Two qubits with YY coupling, and one mode with transverse coupling

With Pauli matrices X, Y, Z and an untruncated oscillator a, in units of a's quantum,
H = 1.5(Z₁ + Z₂) + 0.5Y₁Y₂ + a†a + (X₁ + 0.5X₂)(a + a†).
Bound the ground energy E from below, by sums of squares and by constraints on the ground state's moments.

Bounds are rounded outwards (lower ones down, upper ones up). Gaps and percentages come from the printed numbers, unless stated otherwise.

H is real and commutes with Z₁Z₂(−1)^(a†a). A Ritz state with up to 16 quanta gives E ≤ −3.55657499, which is S ≈ 0.515 below the uncoupled level at −3.0414. Dropping the square A†A with A = X₁ + 0.5X₂ + a leaves −1.25 + 1.5(Z₁ + Z₂) − X₁X₂ + 0.5Y₁Y₂, so E ≥ −4.6042, a gap of 2.0 S.

Any other squares A†A may be dropped too, if what remains acts on the qubits alone. Letting A combine a, a† and qubit operators of the same symmetry gives −3.6814, closing 88% of that gap. Further terms in A, the best pair first, with the runners-up in brackets:
Z₁Z₂a and Z₁Z₂a†: −3.5980, 96% closed (in their place, the pair with Z₁a would reach about −3.5998 and that with X₁X₂a −3.6037).
X₁X₂a and X₁X₂a†: −3.5791, 98% closed (in their place, the pair with Y₁Y₂a would reach about −3.5791 and that with Z₁a −3.5916).
Y₁Y₂a and Y₁Y₂a†: −3.5732, 98% closed (in their place, the pair with iX₁Y₂a would reach about −3.5735 and that with Z₂a −3.5758).

Pruned and rounded, such a certificate is H = R + Σ Qᵢⱼvᵢ†vⱼ, with Q positive semidefinite and given by its lower triangle:
v = (X₁, X₂, X₁Z₂, iY₁Z₂, Z₁X₂, a, a†, X₁X₂a, X₁X₂a†),
Q = [0.591; 0.402, 0.928; 0.464, 0.486, 0.496; 0.014, −0.067, −0.048, 0.029; 0.312, 0.644, 0.376, −0.052, 0.457; 0.389, 0.422, 0.269, 0.027, 0.293, 0.371; −0.251, −0.41, −0.269, 0.027, −0.293, −0.214, 0.197; 0.244, 0.431, 0.284, −0.036, 0.309, 0.203, −0.203, 0.216; 0.244, 0.431, 0.284, −0.036, 0.309, 0.203, −0.203, 0.214, 0.216].
Expanding reproduces H's terms with oscillators, for example:
X₁a: 0.389 − 0.251 + 0.431 + 0.431 = 1
X₂a: 0.244 + 0.244 + 0.422 − 0.41 = 0.5
a†a: 0.371 + 0.197 + 0.216 + 0.216 = 1
iY₁a: 0.309 − 0.309 = 0
iY₂a: 0.284 − 0.284 = 0
X₁Z₂a: 0.269 − 0.269 = 0
iY₁Z₂a: −0.027 + 0.027 = 0
Z₁X₂a: 0.293 − 0.293 = 0
iZ₁Y₂a: 0.036 − 0.036 = 0
a²: −0.214 + 0.214 = 0
What remains is R = −2.914 + 0.116Z₁ + 0.572Z₂ − 0.398X₁X₂ − 0.118Y₁Y₂ + 0.028Z₁Z₂, whose lowest eigenvalue gives E ≥ −3.631. This short version closes 93% of the first gap.

Allowing every A that is linear in the oscillator is the same as minimizing ⟨H⟩ over moments of degree 2 with all ⟨A†A⟩ ≥ 0, and gives −3.5727. An eigenstate also has ⟨[H, O]⟩ = 0, which that optimum violates. Of the most violated cases, these four gain most, with shares from unrounded bounds:
[H, X₁Z₂a] = −Z₂ − 0.5iX₁Y₂ − X₁Z₂a + 3iY₁Z₂a − i(X₁Y₂a² + X₁Y₂a†a) has the mean −0.28. Imposed alone, it closes 56% of what is left.
[H, X₁X₂a²] = −X₁a − 2X₂a − 2X₁X₂a² + 3i(X₁Y₂a² + Y₁X₂a²) has the mean 0.85. Imposed alone, it closes 49% of what is left.
[H, Z₁X₂a] = −0.5Z₁ − iY₁X₂ − Z₁X₂a + 3iZ₁Y₂a − 2i(Y₁X₂a² + Y₁X₂a†a) has the mean −0.29. Imposed alone, it closes 39% of what is left.
[H, X₂a] = −0.5 − X₁X₂ − X₂a + 3iY₂a − iY₁Z₂a has the mean −0.090. Imposed alone, it closes 23% of what is left.
A ground state has ⟨O†[H, O]⟩ ≥ 0 as well, since O cannot lower its energy. One case limits the fourth moment:
O = a²: ⟨2X₁a†²a + X₂a†²a + 2a†²a²⟩ ≤ 0.

In the table O runs over the products whose commutator fits the degree, and ⟨Oᵢ†[H, Oⱼ]⟩ is a positive matrix.
constraints | moments | lower bound | gap/S | time
degree 2: squares | 27 | −3.5727 | 0.031 | 10 ms
and [H, O] | 27 | −3.55691 | 6.5e-4 | 10 ms
and O†[H, O] | 27 | −3.55678 | 4.0e-4 | 40 ms
degree 4: squares alone | 65 | −3.5727 | 0.031 | 40 ms
and O†[H, O] for O = a² | 65 | −3.5593 | 0.0053 | 30 ms
and [H, O] | 65 | −3.55674 | 3.2e-4 | 30 ms
and O†[H, O] | 65 | −3.55657501* | 3.9e-8 | 0.2 s
*Proved, but the solver was too inaccurate to tell whether these constraints give more.
Squares of degree 4 alone gain nothing, as their quartic terms cannot cancel. The solver's residuals are bounded with the ground state's ‖aᵏψ‖ ≤ 1.5ᵏ, which follows from taking those powers for O. Maximizing ⟨H⟩ under the last row's constraints gives E ≤ −3.5565749 with no trial state.

With ⟨H⟩ held below the Ritz bound, the sixth row encloses these moments of the equal mixture of ground states:
moment | first row's optimum (uncertified) | proved
⟨Z₁⟩ | −0.667 | [−0.706, −0.702]
⟨Z₂⟩ | −0.849 | [−0.860, −0.857]
⟨Y₁Y₂⟩ | −0.156 | [−0.1379, −0.1372]
⟨X₁a⟩ | −0.756 | [−0.662, −0.654]
⟨X₂a⟩ | −0.524 | [−0.486, −0.480]
⟨a²⟩ | 1.018 | [0.895, 0.905]
⟨a†a⟩ | 0.814 | [0.64, 0.67]